Ising model on the checkerboard lattice, with J₁, J₂, J₃, J₄, J₅ and J₅′

The infinite checkerboard lattice consists of the integer points (x, y) with x + y odd, with metric R² = x² + y². Only symmetries that also keep the grid of points with x and y both even count. Each site has a spin σ = ±1, and H = Σ J σᵢσⱼ, counting each pair once, with couplings labelled by symmetry class.

class | R² | example | pairs per site
1 | 2 | (1,0) to (0,1) | 2
2 | 4 | (−1,0) to (1,0) | 1
3 | 8 | (−1,0) to (1,2) | 2
4 | 10 | (3,0) to (0,1) | 4
5 | 16 | (−3,0) to (1,0) | 1
5′ | 16 | (0,1) to (4,1) | 1

Bound the ground-state energy per site, E₀, for (J₁, J₂, J₃, J₄, J₅, J₅′) = (−3, 2, −1, 1, 1, 1), (10, 8, 3, 1, −5, 10), (10, −6, 8, 3, −3, 9) and (−6, −5, 1, 1, −6, 4).

With spatial averages C = ⟨σᵢσⱼ⟩, the energy per site is E = 2J₁C₁ + J₂C₂ + 2J₃C₃ + 4J₄C₄ + J₅C₅ + J₅′C₅′. An inequality that holds in every state of a small cluster can be averaged over all the cluster's symmetry images. That makes it a linear constraint on these moments in any configuration, periodic or not. Below, a, b, c, … are the values on a cluster's sites, in order, and brackets give the classes of their pairs. Each step adds a constraint that the last optimum violates, and minimizes E again. The steps were picked from a wider search, with the final certificate known.

For (−3, 2, −1, 1, 1, 1), E = −6C₁ + 2C₂ − 2C₃ + 4C₄ + C₅ + C₅′. Term by term, E ≥ −16 at the moments (C₁, C₂, C₃, C₄, C₅, C₅′) = (1, −1, 1, −1, −1, −1).
On the right triangle a (−2,−1), b (1,0), c (0,1) [bc in class 1; ac in 3; ab in 4], ⟨(a+b−c)²⟩ = 3 − 2C₁ − 2C₃ + 2C₄ ≥ 1, as the sum is odd, so L₁ = 1 − C₁ − C₃ + C₄ ≥ 0. It was −2 at the last optimum; now linear programming gives E ≥ −12 at (1, −1, −1, −1, −1, −1).
On the straight row a (0,−1), b (1,0), c (2,1) [ab, bc in 1; ac in 3], (a−b+c)² ≥ 1 gives L₂ = 1 − 2C₁ + C₃ ≥ 0. It was −2; now E ≥ −28/3 at (1/3, −1, −1/3, −1, −1, −1).
On (−1,0), (1,0), (3,0) [ab, bc in 2; ac in 5], (a+b+c)² ≥ 1 gives L₃ = 1 + 2C₂ + C₅ ≥ 0. It was −2; now E ≥ −22/3 at (1/3, −1, −1/3, −1, 1, −1).
On (1,0), (0,1), (4,1) [ab in 1; ac in 4; bc in 5′], (a+b+c)² ≥ 1 gives L₄ = 1 + C₁ + C₄ + C₅′ ≥ 0. It was −2/3; now E ≥ −7 at (1/2, −1, 0, −1/2, 1, −1).
The certificate is E + 7 = (7/2)L₁ + (3/2)L₂ + L₃ + (1/2)L₄ + (1/2)(1 + C₅′), in which no term is negative. From above, a search of periodic cells suggests σ = −1 only where x − y ≡ 1, 3 mod 8 (8-site cell). Per cell 4 of 16, 4 of 8, 8 of 16, 24 of 32, 8 of 8 and 8 of 8 pairs are antiparallel, and the moments are (1/2, 0, 0, −1/2, −1, −1), so E₀ = −7.
Relative to the ordering energy (a uniformly random configuration’s energy minus this one’s), 7, the gap went 129%, 71%, 33%, 4.8%, 0, and dropping one constraint reopens it to 100% (L₁), 43% (L₂), 29% (L₃) or 4.8% (L₄). The simpler choice of σ = −1 only where y ≡ 0, 1, 5 mod 6 (6-site cell) has moments (1/3, 1/3, −1/3, −1/3, 1/3, 1/3), so the certificate's nonzero terms are L₁ = 2/3, L₃ = 2, L₄ = 4/3 and 1 + C₅′ = 4/3, and it lies (7/2)·(2/3) + 2 + (1/2)·(4/3) + (1/2)·(4/3) = 17/3 above the lower bound.

For (10, 8, 3, 1, −5, 10), E = 20C₁ + 8C₂ + 6C₃ + 4C₄ − 5C₅ + 10C₅′. With L₁ to L₄, E ≥ −45 at (−1, −1, −1, 1, 1, −1).
On (−1,0), (1,0), (0,1) [ac, bc in 1; ab in 2], (a+b+c)² ≥ 1 gives L₅ = 1 + 2C₁ + C₂ ≥ 0. It was −2; now E ≥ −29 at (−1, 1, −1, 1, 1, −1).
On (0,−1), (−2,1), (2,1) [ab, ac in 3; bc in 5′], (a+b+c)² ≥ 1 gives L₆ = 1 + 2C₃ + C₅′ ≥ 0. It was −2; now E ≥ −23 at (−1, 1, 0, 1, 1, −1).
The certificate is E + 23 = 4L₄ + 8L₅ + 3L₆ + 5(1 − C₅) + 3(1 + C₅′). Take σ = −1 only at (−1,−2), (3,−2), (−2,−1), (4,−1), (1,0), (5,0), (0,1), (2,1), (1,2), (5,2), (−2,3), (4,3), (−1,4), (3,4), (0,5), (2,5), with periods (8,0), (0,8) (32-site 4×4 cell). Per cell 32 of 64, 32 of 32, 32 of 64, 64 of 128, 0 of 32 and 32 of 32 pairs are antiparallel, and the moments are (0, −1, 0, 0, 1, −1), so E₀ = −23.
Relative to the ordering energy, 23, the gap went 96%, 26%, 0, and dropping one constraint reopens it to 35% (L₄), 70% (L₅) or 26% (L₆). The simpler choice of σ = −1 only where 2x − y ≡ 0, 1, 2, 5, 7 mod 10 (10-site √5×√5 cell) has moments (−1/5, −3/5, −1/5, 1/5, 1/5, −3/5), so the certificate's nonzero terms are L₄ = 2/5, 1 − C₅ = 4/5 and 1 + C₅′ = 2/5, and it lies 4·(2/5) + 5·(4/5) + 3·(2/5) = 34/5 above the lower bound.

For (10, −6, 8, 3, −3, 9), E = 20C₁ − 6C₂ + 16C₃ + 12C₄ − 3C₅ + 9C₅′. With L₁ to L₆, E ≥ −48 at (−1, 1, −1, −1, 1, 1).
On the sites of L₂, (a+b+c)² ≥ 1 gives L₇ = 1 + 2C₁ + C₃ ≥ 0. It was −2; now E ≥ −164/5 at (−1/5, 1, −3/5, −1, 1, 1/5).
On (0,−1), (3,0), (1,2) [bc in 3; ab, ac in 4], (a+b+c)² ≥ 1 gives L₈ = 1 + C₃ + 2C₄ ≥ 0. It was −8/5; now E ≥ −28 at (−1/3, 1, −1/3, −1/3, 1, −1/3).
On a (0,−1), b (−1,0), c (−2,1), d (2,1), e (1,2) [ab, bc, de in 1; ac, ad, be in 3; ae, bd, ce in 4; cd in 5′], ⟨(a+b+c+d+e)²⟩ = 5 + 6C₁ + 6C₃ + 6C₄ + 2C₅′ ≥ 1, so L₉ = 2 + 3C₁ + 3C₃ + 3C₄ + C₅′ ≥ 0. It was −4/3; now E ≥ −172/7 at (−3/7, 1, −1/7, 1/7, 1, −5/7).
On (1,0), (3,0), (0,1) [ac in 1; ab in 2; bc in 4], (a−b+c)² ≥ 1 gives L₁₀ = 1 + C₁ − C₂ − C₄ ≥ 0. It was −4/7; now E ≥ −156/7 at (−1/7, 1, −1/7, −1/7, 1, −5/7).
On (1,0), (3,0), (0,3) [ab in 2; ac in 4; bc in a further class 6, with R² = 18], (a−b+c)² ≥ 1 gives 1 − C₂ + C₄ − C₆ ≥ 0. On a (1,−2), b (3,0), c (0,1), d (4,1), e (1,2) [bd, ce in 1; ab, be in 3; ac, bc, de in 4; ae, cd in 5′; ad in 6], ⟨(a+b+c+d+e)²⟩ = 5 + 4C₁ + 4C₃ + 6C₄ + 4C₅′ + 2C₆ ≥ 1, so 2 + 2C₁ + 2C₃ + 3C₄ + 2C₅′ + C₆ ≥ 0. Adding these two cancels C₆ and leaves L₁₁ = 3 + 2C₁ − C₂ + 2C₃ + 4C₄ + 2C₅′ ≥ 0. It was −4/7; now E ≥ −152/7 at (−2/7, 5/7, −1/7, 0, 1, −5/7).
On (−3,0), (1,0), (0,1) [bc in 1; ac in 4; ab in 5], (b+c−a)² ≥ 1 gives L₁₂ = 1 + C₁ − C₄ − C₅ ≥ 0. It was −2/7; now E ≥ −188/9 at (−1/9, 1, −1/3, −1/9, 1, −1/3).
The certificate is E + 188/9 = (11/9)L₆ + (26/9)L₉ + (32/9)L₁₀ + (22/9)L₁₁ + (26/9)L₁₂ + (1/9)(1 − C₅). Take σ = −1 only at (0,−1), (−1,0), (1,0), (3,0), (0,1), (0,3), (−1,4), (1,4), (3,4), with periods (6,0), (0,6) (18-site 3×3 cell). Per cell 20 of 36, 0 of 18, 24 of 36, 40 of 72, 0 of 18 and 12 of 18 pairs are antiparallel, which matches the optimum, so E₀ = −188/9.
Relative to the ordering energy, 188/9, the gap went 130%, 57%, 34%, 18%, 6.7%, 4.0%, 0, and dropping one constraint reopens it to 8.5% (L₆), 11% (L₉), 9.4% (L₁₀), 6.7% (L₁₁) or 4.0% (L₁₂). For general couplings the multipliers are (6J₃ + 3J₅′ − 4J₁ − 8J₄)/9 on L₆, (2J₁ + 6J₃ + 4J₄ − 6J₅′)/9 on L₉, (6J₃ − J₁ − 9J₂ − 2J₄ − 6J₅′)/9 on L₁₀, (J₁ − 6J₃ + 2J₄ + 6J₅′)/9 on L₁₁, (11J₁ + 9J₂ − 12J₃ − 14J₄ + 12J₅′)/9 on L₁₂ and (12J₃ + 14J₄ − 11J₁ − 9J₂ − 9J₅ − 12J₅′)/9 on (1 − C₅). Varying J₂ alone, the proof holds for −80/9 ≤ J₂ ≤ −53/9.

For (−6, −5, 1, 1, −6, 4), E = −12C₁ − 5C₂ + 2C₃ + 4C₄ − 6C₅ + 4C₅′. With L₁ to L₁₂, E ≥ −205/9 at (5/9, 1, 1/9, −1/3, 1, −1).
On the sites of L₁₀, (b+c−a)² ≥ 1 gives L₁₃ = 1 − C₁ − C₂ + C₄ ≥ 0. It was −8/9; now E ≥ −21 at (1, 1, 1, 1, 1, −1).
On the sites of L₆, (b+c−a)² ≥ 1 gives L₁₄ = 1 − 2C₃ + C₅′ ≥ 0. It was −2; now E ≥ −19 at (1/2, 1, 0, 1/2, 1, −1).
On the sites of L₄, (b+c−a)² ≥ 1 gives L₁₅ = 1 − C₁ − C₄ + C₅′ ≥ 0. It was −1; now E ≥ −18 at (1/2, 0, 0, −1/2, 1, −1).
On the sites of L₁₂, (a−b+c)² ≥ 1 gives L₁₆ = 1 − C₁ + C₄ − C₅ ≥ 0. It was −1; now E ≥ −47/3 at (1/3, 1, −1/3, 1/3, 1, −1/3).
On the sites of L₉, ⟨(a−b+c+d−e)²⟩ = 5 − 6C₁ + 6C₃ − 6C₄ + 2C₅′ ≥ 1, so L₁₇ = 2 − 3C₁ + 3C₃ − 3C₄ + C₅′ ≥ 0. It was −4/3; now E ≥ −107/7 at (1/7, 1, −1/7, 1/7, 1, −5/7).
On (−3,0), (1,0), (0,3) [bc in 4; ab in 5; ac in 6], (a−b+c)² ≥ 1 gives 1 − C₄ − C₅ + C₆ ≥ 0. On a (1,−2), b (3,0), c (0,1), d (4,1), e (1,2) [bd, ce in 1; ab, be in 3; ac, bc, de in 4; ae, cd in 5′; ad in 6], ⟨(a+b−c−d+e)²⟩ = 5 − 4C₁ + 4C₃ − 6C₄ + 4C₅′ − 2C₆ ≥ 1, so 2 − 2C₁ + 2C₃ − 3C₄ + 2C₅′ − C₆ ≥ 0. Adding these two cancels C₆ and leaves L₁₈ = 3 − 2C₁ + 2C₃ − 4C₄ − C₅ + 2C₅′ ≥ 0. It was −4/7; now E ≥ −15 at (0, 1, 0, 0, 1, −1).
The certificate is E + 15 = (1/2)L₆ + 5L₁₃ + (5/2)L₁₅ + (7/2)L₁₆ + (1/2)L₁₈ + 2(1 − C₅). Take σ = −1 only at (−1,−2), (1,−2), (3,−2), (5,−2), (−2,−1), (0,−1), (−1,0), (1,0), (3,0), (5,0), (−2,1), (0,1), (−2,3), (0,3), (−2,5), (0,5), with periods (8,0), (0,8) (32-site 4×4 cell). Per cell 32 of 64, 0 of 32, 32 of 64, 64 of 128, 0 of 32 and 32 of 32 pairs are antiparallel, which matches the optimum, so E₀ = −15.
Relative to the ordering energy, 15, the gap went 52%, 40%, 27%, 20%, 4.4%, 1.9%, 0, and dropping one constraint reopens it to 11% (L₁₃), 20% (L₁₆) or 1.9% (L₁₈). Dropping just L₆ or L₁₅ costs nothing. For general couplings the multipliers are (J₁ + J₃ + 2J₄ + J₅′)/2 on L₆, −J₂ on L₁₃, (J₁ − 3J₃ + 2J₄ + 3J₅′)/2 on L₁₅, (2J₂ + J₃ + 2J₄ − 3J₁ − J₅′)/2 on L₁₆, (J₃ − J₁ − 2J₄ − J₅′)/2 on L₁₈ and 2J₁ − J₂ − J₃ − J₅ + J₅′ on (1 − C₅). Varying J₂ alone, the proof holds for −17/2 ≤ J₂ ≤ −3.

The searches whose results were kept took 0.6 s.